Certifying the spin gap of 1H-azepine in the Pariser–Parr–Pople model

The molecule is C₆H₇N, with the SMILES C1=CC=CNC=C1. Its seven heavy atoms, numbered in that order, have one π orbital each, and the seven bonds are 1–2–…–7 and 1–7. The Hamiltonian is H = −t Σ hᵢⱼ + Σ εᵢnᵢ + U Σ nᵢ↑nᵢ↓ + Σ Vᵢⱼ(nᵢ − zᵢ)(nⱼ − zⱼ), where hᵢⱼ = Σσ (c†ᵢσ cⱼσ + h.c.) hops along a bond. Here t = 2.4 eV and U = 11.26 eV. The site energy εᵢ is −10 eV on nitrogen 5, and 0 elsewhere. The core charge zᵢ is 2 on atom 5, and 1 elsewhere. The geometry is idealized as flat, with bonds of 1.4 Å and regular rings. The last sum has each pair of atoms once. At r Å apart, Vᵢⱼ is Ohno's form U/√(1 + (Ur/14.4)²) rounded to 0.01 eV, which at the shortest distances gives 7.59 eV at 1.40 Å, 5.09 eV at 2.523 Å and 4.24 eV at 3.15 Å.

For eight π electrons in this finite lattice model, E(S) is the lowest energy with total spin S. Which spin lies lowest, and by how much?

Bounds are rounded outwards (lower ones down, upper ones up). Gaps and percentages come from the rounded numbers.

The Hückel levels are −11.0929, −4.1771, −2.9928, −0.4652, 1.0681, 3.3351 and 4.3247 eV, so eight free electrons close a shell below a gap of 1.5333 eV. Atom by atom, the frontier orbitals are (0.40, 0.40, −0.32, −0.46, 0.23, −0.46, −0.32) at −0.4652 eV and (0.42, −0.42, −0.23, 0.52, 0, −0.52, 0.23) at 1.0681 eV.

S | multiplets | free electrons | E(S) ≤ (numerical eigenvector)
0 | 490 | −37.46 | −22.360
1 | 588 | −35.92 | −22.037
2 | 140 | −29.59 | −17.039
3 | 7 | −21.09 | −11.447

The trial states suggest Δ = E(1) − E(0) ≈ 0.323 eV, but a positive lower bound on Δ needs a lower bound on E(1) above −22.360 eV. We minimize ⟨H⟩ over moments for which ⟨A†B⟩ is a positive semidefinite matrix, and verify the dual solution in interval arithmetic. The sector enters as ⟨A†Z⟩ = 0 for Z = Σnᵢ − 8 and the total Sᶻ − S and S⁺, which annihilate a multiplet's top state. Moments are averaged over the symmetry (1↔2, 3↔7, 4↔6). Rung 0 draws A and B from 1, cᵢσ, nᵢ, nᵢ↑nᵢ↓, cᵢ↑cᵢ↓ and the spins Sᵢ, and each later rung adds a family, all together with adjoints, spin-rotated images and i ↔ j.

rung | added | moments | seconds | E(0) ≥ | E(1) ≥ | Δ ≥ | Δ ≤
0 | – | 89 and 159 | 0.2 | −27.240 | −26.981 | −4.621 | 5.203
1 | nᵢ↓cᵢ↑ on the 7 atoms | 122 and 225 | 0.2 | −25.466 | −24.869 | −2.509 | 3.429
2 | c†c and cc on all 21 pairs (the D, Q and G conditions) | 452 and 1089 | 8.5 | −22.547 | −22.144 | 0.216 | 0.510
3 | Sᶻᵢcⱼ↑ + S⁻ᵢcⱼ↓ on the 7 bonds | 528 and 1241 | 9.6 | −22.547 | −22.144 | 0.216 | 0.510
4 | nᵢcⱼ↑ on the 7 bonds | 667 and 1526 | 12 | −22.540 | −22.144 | 0.216 | 0.503
5 | c†ⱼ↓cᵢ↑cᵢ↓ on the 7 bonds | 862 and 1916 | 16 | −22.528 | −22.143 | 0.217 | 0.491
6 | Sᶻᵢcₖ↑ + S⁻ᵢcₖ↓ on the 7 pairs i, k two bonds apart | 1099 and 2425 | 23 | −22.515 | −22.140 | 0.220 | 0.478

Rung 2 is the first to prove Δ > 0, and the last bracket is 80% as wide as the expected gap. For the other spins, rung 0 without the condition on S⁺ gives E(S) ≥ −20.165 eV for all S ≥ 2. So the ground state is a singlet, and these bounds put every other spin at least 0.220 eV higher. Here the sectors are small enough for verified Cholesky factorizations of H − E. With the numerical eigenvectors they give −22.3605 ≤ E(0) ≤ −22.3604 eV and −22.0376 ≤ E(1) ≤ −22.0375 eV, so 0.3228 ≤ Δ ≤ 0.3230 eV. The differences of each rung's two lower bounds, 0.597, 0.403, 0.403, 0.396, 0.385 and 0.375 eV from rung 1 on, are only estimates. At rung 5, a rotation-invariant mixture with only ⟨S²⟩ ≥ 2 has 862 moments and gives E(1) ≥ −22.339 eV, a loss of 0.196 eV. Keeping Sᶻ = 1 but dropping the condition on S⁺ gives −22.146 eV, a loss of 0.003 eV.

Some uncertified moments at rung 6, beside the symmetry-averaged trial states', are:

moment | S = 0, optimum | S = 0, trial | S = 1, optimum | S = 1, trial
⟨Sᶻ₁⟩ | 0.000 | 0.000 | 0.148 | 0.147
⟨Sᶻ₃⟩ | 0.000 | 0.000 | 0.091 | 0.090
⟨Sᶻ₄⟩ | 0.000 | 0.000 | 0.186 | 0.187
⟨Sᶻ₅⟩ | 0.000 | 0.000 | 0.151 | 0.150
⟨h₁₂⟩ | 1.407 | 1.490 | 1.023 | 1.023
⟨h₁₇⟩ | 0.819 | 0.753 | 1.221 | 1.233
⟨h₃₄⟩ | 1.421 | 1.498 | 1.122 | 1.130
⟨h₄₅⟩ | 0.778 | 0.738 | 0.896 | 0.897
electrons per orbital at −2.9928 | 1.909 | 1.908 | 1.930 | 1.937
electrons per orbital at −0.4652 | 1.556 | 1.652 | 1.141 | 1.139
electrons per orbital at 1.0681 | 0.483 | 0.372 | 0.997 | 0.996
electrons per orbital at 3.3351 | 0.154 | 0.145 | 0.123 | 0.113